Ground-state bootstrap of an anharmonic well in a magnetic field

A spinless particle of unit mass and charge moves in ℝ², with ħ = 1, in a uniform field B = 2 across the plane. H = ½(p − A)² + V, with A = ½B(−y, x) and
  V = 0.5(x² − 3)² + (y − x²/2)².
Bound the ground energy E₀ on both sides.

Bounds, including those on trial energies, are rounded outwards (lower ones down, upper ones up). Widths, growth factors and percentages come from the printed numbers, and keep two significant digits.

Expanded,
  H = 0.5p_x² + 0.5p_y² − xp_y + yp_x + 0.75x⁴ − x²y − 2.5x² + 1.5y² + 4.5.
Means are averaged over the symmetry x → −x with complex conjugation. The equations of motion are
  i[H, x] = p_x + y
  i[H, y] = p_y − x
  i[H, p_x] = p_y − 3x³ + 2xy + 5x
  i[H, p_y] = −p_x + x² − 3y
and stationarity gives
  O = x: ⟨p_x⟩ + ⟨y⟩ = 0
  O = p_y: −⟨p_x⟩ + ⟨x²⟩ − 3⟨y⟩ = 0
  O = xy: ⟨xp_y⟩ + ⟨yp_x⟩ − ⟨x²⟩ + ⟨y²⟩ = 0
  O = xp_x: ⟨p_x²⟩ + ⟨xp_y⟩ + ⟨yp_x⟩ − 3⟨x⁴⟩ + 2⟨x²y⟩ + 5⟨x²⟩ = 0
  O = yp_y: ⟨p_y²⟩ − ⟨xp_y⟩ − ⟨yp_x⟩ + ⟨x²y⟩ − 3⟨y²⟩ = 0
No operator lowers the ground energy, so ⟨O†[H, O]⟩ ≥ 0:
  O = x − iy: −⟨xp_y⟩ + ⟨yp_x⟩ + ⟨x²⟩ + ⟨y²⟩ + 1 ≥ 0
  O = p_x + ip_y: −⟨p_x²⟩ − ⟨p_y²⟩ + 3⟨x³p_y⟩ + ⟨x²p_x⟩ − 2⟨xyp_y⟩ − 5⟨xp_y⟩ − 3⟨yp_x⟩ + 4.5⟨x²⟩ − ⟨y⟩ − 1 ≥ 0
  O = p_x − ip_y: ⟨p_x²⟩ + ⟨p_y²⟩ − 3⟨x³p_y⟩ − ⟨x²p_x⟩ + 2⟨xyp_y⟩ + 5⟨xp_y⟩ + 3⟨yp_x⟩ + 4.5⟨x²⟩ − ⟨y⟩ − 1 ≥ 0
  O = p_x − ix: −⟨p_x²⟩ + ⟨xp_y⟩ − ⟨yp_x⟩ − 3⟨x⁴⟩ + 2⟨x²y⟩ + 9.5⟨x²⟩ − ⟨y⟩ − 2 ≥ 0
  O = p_y − iy: −⟨p_y²⟩ + ⟨xp_y⟩ − ⟨yp_x⟩ + ⟨x²y⟩ − 3⟨y²⟩ + 2 ≥ 0
Products of x and p are Weyl-ordered.

The lowest Landau level and V ≥ 0 give E₀ ≥ 1. With mixed moments, H equals 1.1 + v†Gv, where the positive pivots of G's Gaussian elimination show that it is a sum of squares:
  v = (ip_y, p_x, y, x², ix, 1), G = [0.5, 0.3941, 0.8159, −0.2109, −0.5, 0; 0.3941, 0.5, 0.5, 0, −0.4255, 0; 0.8159, 0.5, 1.5, −0.5, −0.792, 0; −0.2109, 0, −0.5, 0.75, 0.1832, −1.505; −0.5, −0.4255, −0.792, 0.1832, 0.51, 0; 0, 0, 0, −1.505, 0, 4.6414], pivots ≈ 0.50, 0.19, 0.060, 0.50, 0.0048, 0.11
So E₀ ≥ 1.1.

By themselves, squares O†O with O above weight 2 add nothing, since their leading terms can't cancel. They count in the rows that impose both ⟨O†O⟩ ≥ 0 and ⟨O†[H, O]⟩ ≥ 0. The weights are 1 for x and 2 for y and each momentum. The table has the least and greatest ⟨H⟩ that the constraints allow, for all O up to a weight, from exactly checked semidefinite duals. The width between them is relative to E₀ − min V ≈ 2.81.

constraints | free moments | lower | upper | width | seconds
squares only | 11 | 1.23 | none | — | 0.01
both, weight 2 | 5 | 1.23 | 4.68 | 1.2 | 0.04
both, weight 3 | 11 | 2.66 | 4.50 | 0.65 | 0.05
both, weight 4 | 19 | 2.8029 | 2.844 | 0.015 | 0.2
both, weight 5 | 34 | 2.80461 | 2.8066 | 7.1×10⁻⁴ | 0.5
both, weight 6 | 46 | 2.805219 | 2.80553 | 1.1×10⁻⁴ | 2
both, weight 7 | 74 | 2.8052363 | 2.80552 | 1.0×10⁻⁴ | 5
both, weight 8 | 90 | 2.80523761 | 2.8052388 | 4.2×10⁻⁷ | 25

A trial state with 46 oscillator states a mode gives E₀ ≤ 2.80523762. With constraints left out at weight 4, each bound's distance from the opposite end of the best interval, [2.80523761, 2.80523762], grows by the factor in brackets:

restriction | lower | upper
momenta appear in no product | 2.31 (×210) | 4.56 (×45)
no product of two momenta | 2.781 (×10) | 3.35 (×14)
no O above weight 2 mixes variables | 2.70 (×45) | 3.57 (×20)
⟨O†[H, O]⟩ ≥ 0 only to weight 3, stationarity kept | 2.66 (×62) | 4.50 (×44)
⟨O†O⟩ only to weight 3 | 2.775 (×13) | 3.27 (×12)

With ⟨H⟩ at most the trial state's energy, the constraints bound other means, beside uncertified values.

mean of | certified at weight 4 | an optimum with squares only
L = xp_y − yp_x | [4.313, 4.395] | 4.68
x² + y² | [4.715, 4.773] | 5.48
y | [1.306, 1.319] | 1.50
x² − y² | [0.499, 0.510] | 0.53
(x² + y²)² | [27.94, 28.40] | not fixed

The trial states (x + iy)ᵐ exp(−(x² + y²)/4v) have energies
  m = 0: 0.25/v + 4.5 − v + 2.25v² ≤ 5.059 at v = 0.47
  m = 1: 0.5/v + 3.5 − 2v + 6.75v² ≤ 5.029 at v = 0.39
  m = 2: 0.75/v + 2.5 − 3v + 13.5v² ≤ 5.247 at v = 0.34
At B = 0, weight 4 and a trial state put the ground energy in [2.5924, 2.5981], so the diamagnetic shift is in [0.20713, 0.21284]. Keeping the zero-field state adds B²⟨x² + y²⟩/8 ≈ 2.33, which is 990% above the shift's upper bound. In other fields, at weight 4:

B | E₀ | ⟨xp_y − yp_x⟩
1 | [2.652, 2.672] | [2.06, 2.17]
3 | [3.029, 3.120] | [6.35, 6.72]
4 | [3.31, 3.48] | [8.46, 9.11]